Proving the ground-state spin of a seven-site piece of the triangular lattice as a site energy varies

The sites, with one orbital each, lie on a triangular grid:

 1   2       3
   4   5   6
     7

The nine nearest-neighbour bonds are 1–2, 4–5–6, 1–4, 2–4, 2–5, 3–6, 4–7 and 5–7. The Hamiltonian is H = −t Σ hᵢⱼ + U Σ nᵢ↑nᵢ↓, where hᵢⱼ = Σσ (c†ᵢσ cⱼσ + h.c.) hops along a bond. Here t = −1 and U = 8, so energies are in units of |t|.

Let H(λ) be this Hamiltonian with the energy of site 7 lowered by λ. E(S) is the finite model's lowest energy with four electrons and total spin S. Which spin is lowest at each point of 0 ≤ λ ≤ 2?

Lower bounds are rounded down, intervals where the spin is proved are rounded inwards, and those that contain a crossing outwards. Percentages come from the printed intervals.

Values on a grid prove nothing in between, but each E is a minimum of functions linear in λ, and so is concave. It therefore lies above the chord through any two lower bounds, between their points, and below the straight line ⟨H(λ)⟩ of any one trial state, whose slope is that state's occupation of the shifted sites, with a minus sign. The lower bounds below come from verified Cholesky factorizations (the numbers of multiplets are 196 for S = 0 and 210 for S = 1; 0.3 s in all), and the lines from the lowest state at each point, rounded upwards.

λ | E(0) ≥ | line above E(0) | E(1) ≥ | line above E(1) | other spins ≥
0 | −5.0366 | −5.0365 − 0.5469λ | −5.1109 | −5.1108 − 0.4753λ | −4.7756
0.5 | −5.3429 | −5.0053 − 0.6748λ | −5.3827 | −5.0777 − 0.6097λ | −5.0646
1 | −5.7072 | −4.9292 − 0.7778λ | −5.7169 | −4.9943 − 0.7224λ | −5.4195
1.2 | −5.8662 | −4.8927 − 0.8111λ | −5.8651 | −4.9539 − 0.7592λ | −5.5756
1.4 | −6.0314 | −4.8552 − 0.84λ | −6.0203 | −4.912 − 0.7915λ | −5.7379
2 | −6.5563 | −4.7472 − 0.9044λ | −6.5191 | −4.7868 − 0.8661λ | −6.2520

The lines above E(0) from λ = 1.4 and 2 meet at λ ≈ 1.677, at a height of −6.2639. The nearest rival chord, under E(1), is at −6.2506 there and clears both ends too, so S = 0 on that whole interval. Between λ = 1 and 1.2, the chord under E(0) minus the line −4.9943 − 0.7224λ above E(1) goes from 0.0095 to −0.00502, which gives S = 1 from 1 up to 1.130. Between λ = 1.4 and 1.2, the chord under E(1) minus the line −4.8552 − 0.84λ above E(0) goes from 0.0109 to −0.0019, which gives S = 0 from 1.4 down to 1.230. The points were chosen one at a time, each near the middle of a long stretch that was still open. Using every interval's chords and the lines from its two ends, they decide this much:

point added | proved | share of the range left open
0 and 2 | S = 1 on (0, 0.26); S = 0 on (1.82, 2) | 78%
1 | S = 1 on (0, 0.37) and (0.82, 1.07); S = 0 on (1.64, 2) | 51%
1.4 | S = 1 on (0, 0.37) and (0.82, 1.1); S = 0 on (1.27, 2) | 31%
0.5 | S = 1 on (0, 1.1); S = 0 on (1.27, 2) | 8.5%
1.2 | S = 1 on (0, 1.164); S = 0 on (1.187, 2) | 1.2%

The triplet and the singlet cross somewhere in 1.164 ≤ λ ≤ 1.187. At λ = 1.2 their lines' slopes are −0.7592 and −0.8111, so raising λ favours the singlet.